Li²⁺ in a spherical cavity with a screening cloud: local-energy bounds

In atomic units, H = −½∇² − 3/r + 0.75 − (1/144)r² acts in the 3D continuum region r < 6, with ψ = 0 at r = 6. The terms after the first two are the potential of a uniform cloud of charge −3 that fills the ball. Bound E, the lowest level with ℓ = 3, from both sides. Levels are counted within that sector.

Bounds, including intermediate ones, are rounded outwards (lower ones down, upper ones up). Gaps and shortfalls come from the printed numbers.

The terms 0.75 − (1/144)r² are at least 0.5. Removing the wall at r = 6 lowers every level, to the Coulomb level n = 3 + 1 = 4, so E ≥ −3²/(2·4²) + 0.5 ≥ 0.2187. A share 0.64 of the kinetic energy holds −3/r above its level n = 4, −(9/32)/0.64. The other 0.36 sees the empty cavity, whose lowest level exceeds 0.6782, so E ≥ 0.36·0.6782 − (9/32)/0.64 + 0.5 ≥ 0.3046. The tangent 3/r ≤ (147/32)/r² + 24/49 turns the empty cavity's Bessel order 7/2 into 7/4. That function's first positive zero exceeds 4.816, so E ≥ 4.816²/72 − 24/49 + 0.5 ≥ 0.3323.

Put r = 6x and write the radial function as r³ f(x). On 0 < x < 1,
  Hf = [−x f″ − 8f′ − (36 − 54x + 18x³)f]/(72x).
The boundary condition is f(1) = 0. If f > 0 inside, E lies between the extremes of the local energy e = Hf/f (Barta). For e to stay finite, f needs f′(0) = −(9/2)f(0) (the cusp) and f″(1) = −8f′(1).

For f = a₀ + a₁x + a₂x² + a₃x³ that means 9a₀ + 2a₁ = 0, a₀ + a₁ + a₂ + a₃ = 0 and 4a₁ + 9a₂ + 15a₃ = 0, so f = 4 − 18x + 23x² − 9x³ = (1 − x)(4 − 14x + 9x²). It has a zero between 0 and 1/2, since f(1/2) = −3/8, and gives no bound.

Degree 8 allows:
  f = (1 − x)(88 − 308x + 563x² − 688x³ + 587x⁴ − 339x⁵ + 119x⁶ − 19x⁷) = 88 − 396x + 871x² − 1251x³ + 1275x⁴ − 926x⁵ + 458x⁶ − 138x⁷ + 19x⁸,
  f′ = −396 + 1742x − 3753x² + 5100x³ − 4630x⁴ + 2748x⁵ − 966x⁶ + 152x⁷,
  f″ = 1742 − 7506x + 15300x² − 18520x³ + 13740x⁴ − 5796x⁵ + 1064x⁶,
  72x·Hf = 3330x − 15210x² + 34386x³ − 50766x⁴ + 50784x⁵ − 30450x⁶ + 4470x⁷ + 8532x⁸ − 7218x⁹ + 2484x¹⁰ − 342x¹¹,
  e = (555 − 1980x + 3751x² − 4710x³ + 3754x⁴ − 1321x⁵ − 576x⁶ + 846x⁷ − 357x⁸ + 57x⁹)/(1056 − 3696x + 6756x² − 8256x³ + 7044x⁴ − 4068x⁵ + 1428x⁶ − 228x⁷).
Expand both polynomials in x^j(1 − x)^(9 − j):
j | numerator | denominator | ratio
0 | 555 | 1056 | 0.52557
1 | 3015 | 5808 | 0.51911
2 | 7891 | 15204 | 0.51901
3 | 12727 | 24252 | 0.52478
4 | 13315 | 25464 | 0.52290
5 | 9414 | 18108 | 0.51988
6 | 4505 | 8664 | 0.51997
7 | 1393 | 2652 | 0.52526
8 | 245 | 468 | 0.52350
9 | 19 | 36 | 0.52778
The denominators are positive, so f has no other zero and e is a weighted mean of the ratios. Rows 2 and 9, rounded outwards, prove 0.51900 ≤ E ≤ 0.52778. Subdivision sharpens that to 0.52127 ≤ E ≤ 0.52778, with e least near x = 0.26.

Degree 9 does better:
  f = (1 − x)(324 − 1134x + 2077x² − 2573x³ + 2302x⁴ − 1500x⁵ + 684x⁶ − 195x⁷ + 26x⁸) = 324 − 1458x + 3211x² − 4650x³ + 4875x⁴ − 3802x⁵ + 2184x⁶ − 879x⁷ + 221x⁸ − 26x⁹,
  f′ = −1458 + 6422x − 13950x² + 19500x³ − 19010x⁴ + 13104x⁵ − 6153x⁶ + 1768x⁷ − 234x⁸,
  f″ = 6422 − 27900x + 58500x² − 76040x³ + 65520x⁴ − 36918x⁵ + 12376x⁶ − 1872x⁷,
  72x·Hf = 12186x − 54828x² + 120462x³ − 172236x⁴ + 171972x⁵ − 114090x⁶ + 35310x⁷ + 16758x⁸ − 26442x⁹ + 14418x¹⁰ − 3978x¹¹ + 468x¹²,
  e = (2031 − 7107x + 12970x² − 15736x³ + 12926x⁴ − 6089x⁵ − 204x⁶ + 2589x⁷ − 1818x⁸ + 585x⁹ − 78x¹⁰)/(3888 − 13608x + 24924x² − 30876x³ + 27624x⁴ − 18000x⁵ + 8208x⁶ − 2340x⁷ + 312x⁸).
Expand both polynomials in x^j(1 − x)^(10 − j):
j | numerator | denominator | ratio
0 | 2031 | 3888 | 0.52238
1 | 13203 | 25272 | 0.52244
2 | 40402 | 77412 | 0.52191
3 | 75892 | 145188 | 0.52272
4 | 95456 | 182772 | 0.52227
5 | 83661 | 160260 | 0.52203
6 | 51409 | 98460 | 0.52213
7 | 21695 | 41544 | 0.52222
8 | 5972 | 11448 | 0.52166
9 | 966 | 1848 | 0.52273
10 | 69 | 132 | 0.52273
Rows 8 and 9 prove 0.52166 ≤ E ≤ 0.52273. Subdivision sharpens that to 0.52212 ≤ E ≤ 0.52273, with e least near x = 0.73.

The next level in the sector is Δ ≈ 0.671 higher. Polynomials fitted to flatten e about a numerical solution's energy, checked exactly, give:
degree | lower | upper | gap/Δ | seconds
5 | 0.40 | 0.69 | 0.43 | 0.008
7 | 0.5177 | 0.5269 | 0.014 | 0.01
9 | 0.522187 | 0.522207 | 3.0e-5 | 0.01
11 | 0.5221947 | 0.5221996 | 7.3e-6 | 0.02
14 | 0.5221971636 | 0.5221971673 | 5.5e-9 | 0.05

At E ≈ 0.5222 the eigenfunction's series begins 1 − 4.5x + 9.91x² − 14.4x³ + 15.0x⁴ − 11.6x⁵, and f/324 begins 1 − 4.5x + 9.91x² − 14.4x³ + 15.0x⁴ − 11.7x⁵. The printed f of degree 9 has ⟨r⟩ ≈ 3.807, against 3.807 for the eigenfunction (both uncertified). Its bounds are 9.1e-4 Δ apart, while its mean energy is only 4.2e-9 Δ above E (from unrounded values). The comparison bounds fall short of the best upper bound by 0.45 Δ (free atom), 0.32 Δ (shared kinetic energy) and 0.28 Δ (inverse-square tangent).

The sector's lowest level of H + g/r is concave in g, with slope ⟨1/r⟩. Local-energy bounds put it above 0.55000 at g = 0.1, above 0.49422 at g = −0.1 and below 0.52220 at g = 0. The two chords give 0.2780 ≤ ⟨1/r⟩ ≤ 0.2798.